The number of promoted electrons in phosphinine from density matrices under an energy cap

Phosphinine, C₅H₅P, is the planar ring P–CH–CH–CH–CH–CH, numbered 1 to 6 in that order. The ring atoms lie on a circle in the yz plane, with z pointing from its centre to P1 and numbers increasing from +z towards +y, and outside bonds are radial. Its bonds, and their symmetric copies, are P1–C2 = 1.74, C2–C3 = 1.40, C3–C4 = 1.40 and C–H = 1.09 Å. Ĥ is the Coulomb Hamiltonian of 6 π electrons (44 more are frozen) in 6 orbitals: π₁² π₂² π₃² of Hartree–Fock (RHF) in cc-pVDZ, and the 3 virtual π combinations closest to the STO-3G space. Its rounded integrals define a finite-basis problem, not the continuum one. Energies are in mEh, with totals counted from E(RHF) = −532.973 Eh. The Fock levels are π₁ −491 (23% on C4), π₂ −358 (27% each on C2 and C6), π₃ −318 (39% on P1), π₄ 169 (44% on P1), π₅ 222 (27% each on C3 and C5) and π₆ 414 (26% on C4). Percentages are uncertified weights of orbitals on atoms and, below, of vectors in excitations i → a of the RHF determinant (only the largest are listed).

ψ is the lowest of 95 ¹A₁ states (in C₂v), and A is the number of promoted electrons, the total occupation of the orbitals that RHF leaves empty. Operators are projected on these states. Enclose ⟨A⟩ in ψ by semidefinite programs over the 204 elements of the one- and two-electron density matrices, given the electron number N, the spin S and an upper bound U on the energy. Bounds are rounded outwards. Widths are taken from the printed bounds; other table entries, intermediate steps and diagnostics use unrounded values.

The one-electron matrix of A has the rounded eigenvalues 0 (×3), 1 (×3). Filling the unrounded ones from either end with 3 pairs gives A₋ = 0 ≤ A ≤ A₊ = 6. Every state has ⟨O†O⟩ ≥ 0 for O ~ aa (D), a†a† (Q) and a†a (G), and ⟨O†O + OO†⟩ ≥ 0 for aaa (T1) and a†aa (T2). For O ~ a†a that keep its spin and spatial symmetry, the eigenstate ψ also obeys 7 Brillouin equations ⟨[Ĥ, O]⟩ = 0 (B) and, being the lowest, stability, ⟨[O†, [Ĥ, O]]⟩ ≥ 0 (St). So ⟨A⟩ lies between the extremes of A over all density matrices that pass these tests and have ⟨Ĥ⟩ ≤ U; no gap is needed. With U = −63.41, from full CI, verified dual solutions give these intervals, whose widths are in units of 0.195, the distance from RHF's 0 to the uncertified true 0.195:
conditions | largest block | seconds | energy ≥ | ⟨A⟩ | width
D and occupations ≤ 2 | 13 | 0.064 | −977 | [A₋, 3.88] | 20
DQ | 13 | 0.088 | −304 | [0.01, 3.33] | 17
DQG | 20 | 0.21 | −75 | [0.08, 0.43] | 1.8
DQG + B | 20 | 0.22 | −75 | [0.08, 0.43] | 1.8
DQG + T1 + T2 | 112 | 2.2 | −63.76 | [0.168, 0.229] | 0.31
DQG + T1 + T2 + B | 112 | 1.6 | −63.76 | [0.168, 0.229] | 0.31

B removes under 3% of the DQG width. It cannot raise the energy bound, since the relaxed set is closed under orbital rotations. T1 and T2 take the distance from that bound to U from 11.59 to 0.35, for which a square-root law predicts a width of 0.35×√(0.35/11.59) ≈ 0.061; it is 0.061. Keeping occupations between 0 and 2, DQG + B gives [0.07, 0.47] without D, [0.07, 0.45] without Q and [0.01, 3.33] without G.

On states of this N and S, with the squares O†O sorted by O's spin, the DQG certificates read, with rounded multipliers, A − 0.08 ⪰ 0.00492(U − Ĥ) + squares, whose mean in ψ includes 46% from triplet G, 28% from singlet G and 8.5% from triplet D; and 0.43 − A ⪰ 0.0107(U − Ĥ) + squares, whose mean in ψ includes 35% from singlet G, 27% from triplet G and 19% from singlet D. DQG's extreme one-electron density matrices (uncertified) differ most in:
element | of A | at the minimum | in ψ | at the maximum
π₄ | 1 | 0.032 | 0.085 | 0.190
π₃ | 0 | 1.968 | 1.917 | 1.811
π₅ | 1 | 0.031 | 0.076 | 0.158
π₂ | 0 | 1.969 | 1.925 | 1.843
The minimum has |⟨[Ĥ, O]⟩| = 1.6 for the rotation of π₁ into π₆, and a violated doublet T2 condition, led by a†(π₂) a(π₁) a(π₅). The maximum has |⟨[Ĥ, O]⟩| = 2.8 for the rotation of π₂ into π₅, and a violated doublet T2 condition, led by a†(π₄) a(π₆) a(π₂).

Looser caps give these intervals, beside the extremes over genuine states under the same cap:
cap U | all ¹A₁ states (uncertified) | DQG | DQG + B | DQG + B + St
none | – | [A₋, A₊] | [A₋, 5.95] | [A₋, 3.31]
0 (RHF) | [0.00, 0.79] | [A₋, 0.87] | [A₋, 0.87] | [A₋, 0.87]
−59.5 (CISD) | [0.11, 0.31] | [0.06, 0.47] | [0.06, 0.47] | [0.06, 0.47]
−63.41 (full CI) | [0.1906, 0.1989] | [0.08, 0.43] | [0.08, 0.43] | [0.08, 0.43]

With no cap, B and St leave 55% of DQG's interval, and B alone 99%. Every other configuration has A ≥ 1, so the RHF determinant has a weight of at least 0.771 in ψ.